Bounds on ground-state properties from bounds on energies

Example 1: oxirane with its C2–H6 and C2–H7 bonds stretched to 1.65 Å, in the valence orbitals of 6-31G

Oxirane (C₂H₄O, SMILES C1CO1, with its heavy atoms numbered from the left), with its C2–H6 and C2–H7 bonds stretched from 1.08 to 1.65 Å. Its nuclei are fixed at these points, in Å:
C1 0.37 −0.744 0
C2 0.328 0.717 0
O −0.839 −0.047 0
H4 0.611 −1.27 0.916
H5 0.611 −1.27 −0.916
H6 0.65 1.538 −1.395
H7 0.65 1.538 1.395
We keep 18 electrons in 16 localized RHF/6-31G valence orbitals, freeze 6 core electrons and leave out everything beyond the span of the intrinsic atomic orbitals (built on a minimal ANO-RCC basis). Filled in Hartree–Fock: 1 = σ(C1–C2), 2 = σ(C1–O), 3 = σ(C1–H4), 4 = σ(C1–H5), 5 = σ(C2–O), 6 = σ(C2–H6), 7 = σ(C2–H7), 8 = sp(O), 9 = p(O). Empty: 10 = σ*(C1–C2), 11 = σ*(C1–O), 12 = σ*(C1–H4), 13 = σ*(C1–H5), 14 = σ*(C2–O), 15 = σ*(C2–H6), 16 = σ*(C2–H7).

H is the Hamiltonian in these orbitals, defined by its integrals rounded to doubles, and E₀ is its lowest singlet energy, in this finite basis and not the continuum. Energies are in millihartree, measured from the Hartree–Fock energy, rounded to −152.59077 hartree. Hartree–Fock means the solution that our iterations reach, which need not be the lowest. Bounds are proved, rounding errors included, and other numbers are only computed. The bounds are rounded outwards, and the windows between them come from the printed numbers. A solve can stop short of its optimum, usually by under 0.1 millihartree, so two solves of the same program can differ slightly.

A lower bound L comes from a semidefinite program that writes H − L as a sum of squares, plus terms that vanish at this electron number and spin. The P, Q and G conditions supply the squares O†O in which O is a sum of terms a_p a_q (P), of terms a†_p a†_q (Q), or of terms a†_p a_q and a constant (G). The T2′ condition supplies (C + u)†(C + u) + (C + v)(C + v)†, whose three-body parts cancel. Here C is a sum of cubic terms a†_p a_q a_r, and u and v are sums of single annihilators. We use the doublet part of T2′, in which C has spin ½ and is a sum of terms E_pq a_r, where E_pq = a†_p↑ a_q↑ + a†_p↓ a_q↓. The dual program minimizes the energy over one- and two-electron density matrices that give the vanishing terms a zero mean and no allowed square a negative one. No real state need have these relaxed density matrices.

An upper bound comes from a trial state, for which we try two or more choices of orbitals and starting point, suggested by a rough solve with T2′, and keep the most promising. Apart from the bound, we compute the state's second-order perturbation correction, from a random sample of its terms if there are too many to sum. After the rough solve, each solve starts near the trial state's density matrices or from an earlier solution, so a relaxed value that hardly affects the lower bound can stay too close to the trial state's.

A selected-CI trial state of about 1.6 million determinants in localized orbitals gives E₀ ≤ −231.45, and second-order perturbation theory would lower its energy by 0.11. P, Q and G give E₀ ≥ −303.13, so the window between the bounds is 71.68 wide. Adding T2′ gives E₀ ≥ −234.19, a window of 2.74.

To bound the mean of an observable A, let E(λ) be the lowest singlet energy of H + λ(A − m), where m is the trial state's mean, rounded. Every lowest singlet of H has E(λ) ≤ E₀ + λ(⟨A⟩ − m), and E₀ ≤ U = −231.45. So a lower bound L on E(λ) gives ⟨A⟩ ≥ m − (U − L)/λ if λ > 0, and ⟨A⟩ ≤ m + (U − L)/|λ| if λ < 0.

If the window is W at λ = 0 and L falls by χλ²/2, the best |λ| is √(2W/χ), which bounds ⟨A⟩ to within √(2Wχ). We estimate χ as 2σ²/Δ, where σ² is the squared norm of (A − m)ψ and Δ is its mean excitation energy, both within the determinants of the trial state ψ. Each solve also gives the relaxed mean of A, and so that of H itself, which is L − λ(relaxed mean of A − m). At the best λ this equals U. So we raise |λ| if it lies below U, and lower |λ| if it lies above. For each sign we stop when it is near U, when the relaxed mean of A is nearly at the end of its range, or after four tries.

Observable 1 is the product S·S′ of the spins in the orbitals (σ(C2–O) ± σ*(C2–O))/√2, which lie mostly at the bond's two ends. Its mean is −0.375 in Hartree–Fock and m = −0.430 in the trial state. The relaxed density matrices give −0.438 with P, Q and G, and −0.430 with T2′. Here σ² = 0.14 and Δ = 2000, so χ ≈ 1.4×10⁻⁴.

With P, Q and G, W ≈ 72, so we start at |λ| = 1000 and expect ±0.14.
λ | relaxed mean of A | E(λ) ≥ | ⟨A⟩ | relaxed mean of H − U
1000 | −0.569 | −385.74 | ≥ m − 154.29/1000 ≥ −0.585 | −15
1100 | −0.578 | −400.12 | ≥ m − 168.67/1100 ≥ −0.584 | −6
−1000 | −0.083 | −426.61 | ≤ m + 195.16/1000 ≤ −0.234 | 152
−540 | −0.309 | −335.12 | ≤ m + 103.67/540 ≤ −0.238 | −38
−690 | −0.273 | −355.90 | ≤ m + 124.45/690 ≤ −0.249 | −16
−740 | −0.258 | −364.15 | ≤ m + 132.70/740 ≤ −0.250 | −5
So −0.584 ≤ ⟨A⟩ ≤ −0.250.

With T2′, W ≈ 2.7, so we start at |λ| = 200 and expect ±0.027.
λ | relaxed mean of A | E(λ) ≥ | ⟨A⟩ | relaxed mean of H − U
200 | −0.461 | −237.35 | ≥ m − 5.90/200 ≥ −0.460 | 0.3
−200 | −0.396 | −237.50 | ≤ m + 6.05/200 ≤ −0.399 | 0.8
−180 | −0.400 | −236.86 | ≤ m + 5.41/180 ≤ −0.399 | 0.0
So −0.460 ≤ ⟨A⟩ ≤ −0.399.

Observable 2 is the bond order, half the occupation of σ(C1–C2) minus half that of σ*(C1–C2). Its mean is 1.000 in Hartree–Fock and m = 0.963 in the trial state. The relaxed density matrices give 0.945 with P, Q and G, and 0.961 with T2′. Here σ² = 0.051 and Δ = 1600, so χ ≈ 6.4×10⁻⁵.

With P, Q and G, W ≈ 72, so we start at |λ| = 1500 and expect ±0.096.
λ | relaxed mean of A | E(λ) ≥ | ⟨A⟩ | relaxed mean of H − U
1500 | −0.855 | −1811.81 | ≥ m − 1580.36/1500 ≥ −0.091 | 1147
320 | 0.880 | −316.69 | ≥ m − 85.24/320 ≥ 0.696 | −59
570 | 0.490 | −368.54 | ≥ m − 137.09/570 ≥ 0.722 | 133
460 | 0.769 | −334.61 | ≥ m − 103.16/460 ≥ 0.738 | −14
−1500 | 0.986 | −318.54 | ≤ m + 87.09/1500 ≤ 1.022 | −53
−3100 | 0.994 | −362.67 | ≤ m + 131.22/3100 ≤ 1.006 | −35
−4600 | 0.996 | −410.80 | ≤ m + 179.35/4600 ≤ 1.002 | −28
−6000 | 0.997 | −458.24 | ≤ m + 226.79/6000 ≤ 1.001 | −23
So 0.738 ≤ ⟨A⟩ ≤ 1.001. The upper end is no news, as A ≤ 1 in any state.

With T2′, W ≈ 2.7, so we start at |λ| = 290 and expect ±0.019.
λ | relaxed mean of A | E(λ) ≥ | ⟨A⟩ | relaxed mean of H − U
290 | 0.9166 | −239.67 | ≥ m − 8.22/290 ≥ 0.934 | 5.2
160 | 0.944 | −235.67 | ≥ m − 4.22/160 ≥ 0.936 | −1.2
200 | 0.938 | −236.53 | ≥ m − 5.08/200 ≥ 0.937 | −0.1
−290 | 0.9758 | −236.09 | ≤ m + 4.64/290 ≤ 0.979 | −0.9
−360 | 0.9779 | −237.06 | ≤ m + 5.61/360 ≤ 0.979 | −0.2
So 0.937 ≤ ⟨A⟩ ≤ 0.979.

Observable 3 is the probability n↑n↓ that σ*(C2–H7) holds two electrons. Its mean is 0.000 in Hartree–Fock and m = 0.041 in the trial state. The relaxed density matrices give 0.052 with P, Q and G, and 0.041 with T2′. Here σ² = 0.040 and Δ = 820, so χ ≈ 9.8×10⁻⁵.

With P, Q and G, W ≈ 72, so we start at |λ| = 1200 and expect ±0.12.
λ | relaxed mean of A | E(λ) ≥ | ⟨A⟩ | relaxed mean of H − U
1200 | 0.007 | −328.65 | ≥ m − 97.20/1200 ≥ −0.040 | −56
2800 | 0.002 | −388.31 | ≥ m − 156.86/2800 ≥ −0.016 | −48
−1200 | 0.938 | −825.49 | ≤ m + 594.04/1200 ≤ 0.537 | 482
−390 | 0.175 | −324.99 | ≤ m + 93.54/390 ≤ 0.281 | −41
−550 | 0.348 | −358.38 | ≤ m + 126.93/550 ≤ 0.272 | 42
−490 | 0.266 | −342.50 | ≤ m + 111.05/490 ≤ 0.268 | −1
So −0.016 ≤ ⟨A⟩ ≤ 0.268. The lower end is no news, as A ≥ 0 in any state.

With T2′, W ≈ 2.7, so we start at |λ| = 230 and expect ±0.023.
λ | relaxed mean of A | E(λ) ≥ | ⟨A⟩ | relaxed mean of H − U
230 | 0.025 | −236.25 | ≥ m − 4.80/230 ≥ 0.020 | −1.1
300 | 0.0217 | −237.50 | ≥ m − 6.05/300 ≥ 0.020 | −0.3
−230 | 0.083 | −238.27 | ≤ m + 6.82/230 ≤ 0.071 | 2.8
−160 | 0.066 | −235.99 | ≤ m + 4.54/160 ≤ 0.070 | −0.5
−180 | 0.070 | −236.52 | ≤ m + 5.07/180 ≤ 0.070 | 0.2
So 0.020 ≤ ⟨A⟩ ≤ 0.070.

Observable 4 is the net charge of C2, from intrinsic atomic orbitals (built on a minimal ANO-RCC basis), with any outer orbital counted on its own atom. Its mean is 0.061 in Hartree–Fock and m = 0.062 in the trial state. The relaxed density matrices give 0.053 with P, Q and G, and 0.061 with T2′. Here σ² = 1.1 and Δ = 1100, so χ ≈ 0.0020.

With P, Q and G, W ≈ 72, so we start at |λ| = 270 and expect ±0.54.
λ | relaxed mean of A | E(λ) ≥ | ⟨A⟩ | relaxed mean of H − U
270 | −0.599 | −393.51 | ≥ m − 162.06/270 ≥ −0.539 | 16
−270 | 0.711 | −389.16 | ≤ m + 157.71/270 ≤ 0.647 | 18
So −0.539 ≤ ⟨A⟩ ≤ 0.647.

With T2′, W ≈ 2.7, so we start at |λ| = 52 and expect ±0.10.
λ | relaxed mean of A | E(λ) ≥ | ⟨A⟩ | relaxed mean of H − U
52 | −0.068 | −237.59 | ≥ m − 6.14/52 ≥ −0.057 | 0.6
−52 | 0.191 | −237.51 | ≤ m + 6.06/52 ≤ 0.179 | 0.6
So −0.057 ≤ ⟨A⟩ ≤ 0.179.

Observable 5 is the occupation of σ*(C1–C2). Its mean is 0.000 in Hartree–Fock and m = 0.037 in the trial state. The relaxed density matrices give 0.055 with P, Q and G, and 0.039 with T2′. Here σ² = 0.055 and Δ = 1600, so χ ≈ 6.9×10⁻⁵.

With P, Q and G, W ≈ 72, so we start at |λ| = 1400 and expect ±0.10.
λ | relaxed mean of A | E(λ) ≥ | ⟨A⟩ | relaxed mean of H − U
1400 | 0.013 | −318.34 | ≥ m − 86.89/1400 ≥ −0.026 | −53
3000 | 0.005 | −364.00 | ≥ m − 132.55/3000 ≥ −0.008 | −37
4500 | 0.003 | −413.47 | ≥ m − 182.02/4500 ≥ −0.004 | −29
6000 | 0.002 | −465.41 | ≥ m − 233.96/6000 ≥ −0.002 | −24
−1400 | 1.959 | −1928.56 | ≤ m + 1697.11/1400 ≤ 1.250 | 994
−320 | 0.164 | −320.42 | ≤ m + 88.97/320 ≤ 0.316 | −48
−490 | 0.607 | −368.39 | ≤ m + 136.94/490 ≤ 0.317 | 142
−400 | 0.273 | −334.39 | ≤ m + 102.94/400 ≤ 0.295 | −9
So −0.002 ≤ ⟨A⟩ ≤ 0.295. The lower end is no news, as A ≥ 0 in any state.

With T2′, W ≈ 2.7, so we start at |λ| = 280 and expect ±0.019.
λ | relaxed mean of A | E(λ) ≥ | ⟨A⟩ | relaxed mean of H − U
280 | 0.0239 | −236.00 | ≥ m − 4.55/280 ≥ 0.020 | −0.9
340 | 0.0219 | −236.85 | ≥ m − 5.40/340 ≥ 0.021 | −0.3
−280 | 0.0898 | −240.18 | ≤ m + 8.73/280 ≤ 0.069 | 6.1
−150 | 0.057 | −235.73 | ≤ m + 4.28/150 ≤ 0.066 | −1.3
−190 | 0.065 | −236.68 | ≤ m + 5.23/190 ≤ 0.065 | 0.1
So 0.021 ≤ ⟨A⟩ ≤ 0.065.

Observable 6 is the dipole moment along x, in atomic units, with the nuclei and any core included. Its mean is 0.945 in Hartree–Fock and m = 0.791 in the trial state. The relaxed density matrices give 0.715 with P, Q and G, and 0.785 with T2′. Here σ² = 4.0 and Δ = 840, so χ ≈ 0.0095.

With P, Q and G, W ≈ 72, so we start at |λ| = 120 and expect ±1.2.
λ | relaxed mean of A | E(λ) ≥ | ⟨A⟩ | relaxed mean of H − U
120 | −0.608 | −389.96 | ≥ m − 158.51/120 ≥ −0.530 | 9
−120 | 1.910 | −366.72 | ≤ m + 135.27/120 ≤ 1.919 | −1
So −0.530 ≤ ⟨A⟩ ≤ 1.919.

With T2′, W ≈ 2.7, so we start at |λ| = 24 and expect ±0.23.
λ | relaxed mean of A | E(λ) ≥ | ⟨A⟩ | relaxed mean of H − U
24 | 0.538 | −237.28 | ≥ m − 5.83/24 ≥ 0.548 | 0.2
−24 | 1.028 | −236.97 | ≤ m + 5.52/24 ≤ 1.021 | 0.2
So 0.548 ≤ ⟨A⟩ ≤ 1.021.

Example 2: the molecule C₂H₄BF (SMILES BC=CF) with its B–C2 bond stretched to 1.80 Å, in STO-3G

The definitions and methods carry over from above, with every symbol now referring to this example.

The molecule C₂H₄BF (SMILES BC=CF, with its heavy atoms numbered from the left), with its B–C2 bond stretched from 1.54 to 1.80 Å. Its nuclei are fixed at these points, in Å:
B 0.196 −2.203 0
C2 −0.449 −0.523 0
C3 0.347 0.543 0
F −0.121 1.798 0
H5 1.351 −2.376 0
H6 −0.54 −3.11 0
H7 −1.514 −0.324 0
H8 1.428 0.526 0
We keep 22 electrons in 20 localized RHF/STO-3G orbitals, and freeze 8 core electrons. Filled in Hartree–Fock: 1 = σ(B–C2), 2 = σ(B–H5), 3 = σ(B–H6), 4 = σ(C2–C3), 5 = πz(C2–C3), 6 = σ(C2–H7), 7 = σ(C3–F), 8 = σ(C3–H8), 9 = s(F), 10 = p(F), 11 = pz(F). Empty: 12 = pz(B), 13 = σ*(B–C2), 14 = σ*(B–H5), 15 = σ*(B–H6), 16 = σ*(C2–C3), 17 = πz*(C2–C3), 18 = σ*(C2–H7), 19 = σ*(C3–F), 20 = σ*(C3–H8).

Energies are in millihartree, measured from the Hartree–Fock energy, rounded to −199.45745 hartree.

A selected-CI trial state of about 1 million determinants in localized orbitals gives E₀ ≤ −223.21, and second-order perturbation theory would lower its energy by 0.19. P, Q and G give E₀ ≥ −300.50, so the window between the bounds is 77.29 wide. Adding T2′ gives E₀ ≥ −225.78, a window of 2.57.

Every lowest singlet of H has E(λ) ≤ E₀ + λ(⟨A⟩ − m), and E₀ ≤ U = −223.21.

Observable 1 is the dipole moment along x, in atomic units, with the nuclei and any core included. Its mean is 0.187 in Hartree–Fock and m = 0.125 in the trial state. The relaxed density matrices give 0.092 with P, Q and G, and 0.122 with T2′. Here σ² = 7.2 and Δ = 880, so χ ≈ 0.016.

With P, Q and G, W ≈ 77, so we start at |λ| = 98 and expect ±1.6.
λ | relaxed mean of A | E(λ) ≥ | ⟨A⟩ | relaxed mean of H − U
98 | −1.621 | −387.11 | ≥ m − 163.90/98 ≥ −1.548 | 7
−98 | 1.783 | −379.93 | ≤ m + 156.72/98 ≤ 1.725 | 6
So −1.548 ≤ ⟨A⟩ ≤ 1.725.

With T2′, W ≈ 2.6, so we start at |λ| = 18 and expect ±0.29.
λ | relaxed mean of A | E(λ) ≥ | ⟨A⟩ | relaxed mean of H − U
18 | −0.190 | −228.64 | ≥ m − 5.43/18 ≥ −0.177 | 0.2
−18 | 0.433 | −228.53 | ≤ m + 5.32/18 ≤ 0.421 | 0.2
So −0.177 ≤ ⟨A⟩ ≤ 0.421.

Observable 2 is the kinetic energy of the electrons that aren't frozen, in hartree. Its mean is 40.801 in Hartree–Fock and m = 41.008 in the trial state. The relaxed density matrices give 41.070 with P, Q and G, and 41.013 with T2′. Here σ² = 6.7 and Δ = 1400, so χ ≈ 0.0096.

With P, Q and G, W ≈ 77, so we start at |λ| = 130 and expect ±1.2.
λ | relaxed mean of A | E(λ) ≥ | ⟨A⟩ | relaxed mean of H − U
130 | 39.586 | −391.53 | ≥ m − 168.32/130 ≥ 39.713 | 17
−130 | 42.953 | −424.49 | ≤ m + 201.28/130 ≤ 42.557 | 52
−98 | 42.431 | −370.72 | ≤ m + 147.51/98 ≤ 42.514 | −8
So 39.713 ≤ ⟨A⟩ ≤ 42.514.

With T2′, W ≈ 2.6, so we start at |λ| = 23 and expect ±0.22.
λ | relaxed mean of A | E(λ) ≥ | ⟨A⟩ | relaxed mean of H − U
23 | 40.746 | −228.76 | ≥ m − 5.55/23 ≥ 40.766 | 0.5
−23 | 41.290 | −229.06 | ≤ m + 5.85/23 ≤ 41.263 | 0.6
So 40.766 ≤ ⟨A⟩ ≤ 41.263.

Observable 3 is the product S·S′ of the spins in the orbitals (σ(B–C2) ± σ*(B–C2))/√2, which lie mostly at the bond's two ends. Its mean is −0.375 in Hartree–Fock and m = −0.444 in the trial state. The relaxed density matrices give −0.452 with P, Q and G, and −0.443 with T2′. Here σ² = 0.14 and Δ = 1400, so χ ≈ 2.0×10⁻⁴.

With P, Q and G, W ≈ 77, so we start at |λ| = 880 and expect ±0.18.
λ | relaxed mean of A | E(λ) ≥ | ⟨A⟩ | relaxed mean of H − U
880 | −0.597 | −379.99 | ≥ m − 156.78/880 ≥ −0.623 | −22
1100 | −0.619 | −416.07 | ≥ m − 192.86/1100 ≥ −0.620 | 0
−880 | 0.022 | −459.02 | ≤ m + 235.81/880 ≤ −0.176 | 174
−460 | −0.296 | −332.21 | ≤ m + 109.00/460 ≤ −0.207 | −41
−590 | −0.223 | −355.50 | ≤ m + 132.29/590 ≤ −0.219 | −2
So −0.620 ≤ ⟨A⟩ ≤ −0.219.

With T2′, W ≈ 2.6, so we start at |λ| = 160 and expect ±0.032.
λ | relaxed mean of A | E(λ) ≥ | ⟨A⟩ | relaxed mean of H − U
160 | −0.476 | −228.28 | ≥ m − 5.07/160 ≥ −0.476 | 0.0
−160 | −0.407 | −228.75 | ≤ m + 5.54/160 ≤ −0.409 | 0.4
So −0.476 ≤ ⟨A⟩ ≤ −0.409.

Observable 4 is the probability n↑n↓ that πz*(C2–C3) holds two electrons. Its mean is 0.000 in Hartree–Fock and m = 0.040 in the trial state. The relaxed density matrices give 0.048 with P, Q and G, and 0.040 with T2′. Here σ² = 0.039 and Δ = 820, so χ ≈ 9.5×10⁻⁵.

With P, Q and G, W ≈ 77, so we start at |λ| = 1300 and expect ±0.12.
λ | relaxed mean of A | E(λ) ≥ | ⟨A⟩ | relaxed mean of H − U
1300 | 0.004 | −334.59 | ≥ m − 111.38/1300 ≥ −0.046 | −65
3500 | 0.001 | −418.80 | ≥ m − 195.59/3500 ≥ −0.016 | −59
−1300 | 0.951 | −941.68 | ≤ m + 718.47/1300 ≤ 0.593 | 466
−440 | 0.230 | −331.50 | ≤ m + 108.29/440 ≤ 0.287 | −25
−550 | 0.399 | −360.69 | ≤ m + 137.48/550 ≤ 0.290 | 60
−480 | 0.279 | −340.02 | ≤ m + 116.81/480 ≤ 0.284 | −2
So −0.016 ≤ ⟨A⟩ ≤ 0.284. The lower end is no news, as A ≥ 0 in any state.

With T2′, W ≈ 2.6, so we start at |λ| = 230 and expect ±0.022.
λ | relaxed mean of A | E(λ) ≥ | ⟨A⟩ | relaxed mean of H − U
230 | 0.023 | −228.00 | ≥ m − 4.79/230 ≥ 0.019 | −0.9
280 | 0.0204 | −228.93 | ≥ m − 5.72/280 ≥ 0.019 | −0.2
−230 | 0.086 | −230.21 | ≤ m + 7.00/230 ≤ 0.071 | 3.6
−140 | 0.062 | −227.22 | ≤ m + 4.01/140 ≤ 0.069 | −0.9
−170 | 0.069 | −227.98 | ≤ m + 4.77/170 ≤ 0.069 | 0.2
So 0.019 ≤ ⟨A⟩ ≤ 0.069.

Observable 5 is the number of electrons in the orbitals that Hartree–Fock leaves empty. Its mean is 0.000 in Hartree–Fock and m = 0.302 in the trial state. The relaxed density matrices give 0.437 with P, Q and G, and 0.314 with T2′. Here σ² = 0.58 and Δ = 1500, so χ ≈ 7.7×10⁻⁴.

With P, Q and G, W ≈ 77, so we start at |λ| = 450 and expect ±0.34.
λ | relaxed mean of A | E(λ) ≥ | ⟨A⟩ | relaxed mean of H − U
450 | 0.148 | −325.07 | ≥ m − 101.86/450 ≥ 0.075 | −33
610 | 0.115 | −352.55 | ≥ m − 129.34/610 ≥ 0.089 | −15
−450 | 4.635 | −1073.59 | ≤ m + 850.38/450 ≤ 2.192 | 1099
−100 | 0.727 | −326.09 | ≤ m + 102.88/100 ≤ 1.331 | −60
−170 | 1.221 | −370.84 | ≤ m + 147.63/170 ≤ 1.171 | 9
So 0.089 ≤ ⟨A⟩ ≤ 1.171.

With T2′, W ≈ 2.6, so we start at |λ| = 82 and expect ±0.063.
λ | relaxed mean of A | E(λ) ≥ | ⟨A⟩ | relaxed mean of H − U
82 | 0.242 | −227.96 | ≥ m − 4.75/82 ≥ 0.244 | 0.2
−82 | 0.447 | −231.52 | ≤ m + 8.31/82 ≤ 0.404 | 3.6
−51 | 0.384 | −228.07 | ≤ m + 4.86/51 ≤ 0.398 | −0.7
−58 | 0.396 | −228.68 | ≤ m + 5.47/58 ≤ 0.397 | 0.0
So 0.244 ≤ ⟨A⟩ ≤ 0.397.

Observable 6 is the ionic weight, the sum of n↑n↓ over the orbitals (σ(B–C2) ± σ*(B–C2))/√2, which lie mostly at the bond's two ends. Its mean is 0.500 in Hartree–Fock and m = 0.399 in the trial state. The relaxed density matrices give 0.390 with P, Q and G, and 0.398 with T2′. Here σ² = 0.24 and Δ = 1400, so χ ≈ 3.4×10⁻⁴.

With P, Q and G, W ≈ 77, so we start at |λ| = 670 and expect ±0.23.
λ | relaxed mean of A | E(λ) ≥ | ⟨A⟩ | relaxed mean of H − U
670 | 0.154 | −389.75 | ≥ m − 166.54/670 ≥ 0.150 | −2
−670 | 0.806 | −420.49 | ≤ m + 197.28/670 ≤ 0.694 | 75
−460 | 0.639 | −355.83 | ≤ m + 132.62/460 ≤ 0.688 | −22
−520 | 0.671 | −371.08 | ≤ m + 147.87/520 ≤ 0.684 | −6
So 0.150 ≤ ⟨A⟩ ≤ 0.684.

With T2′, W ≈ 2.6, so we start at |λ| = 120 and expect ±0.042.
λ | relaxed mean of A | E(λ) ≥ | ⟨A⟩ | relaxed mean of H − U
120 | 0.354 | −228.59 | ≥ m − 5.38/120 ≥ 0.354 | 0.0
−120 | 0.445 | −228.46 | ≤ m + 5.25/120 ≤ 0.443 | 0.3
So 0.354 ≤ ⟨A⟩ ≤ 0.443.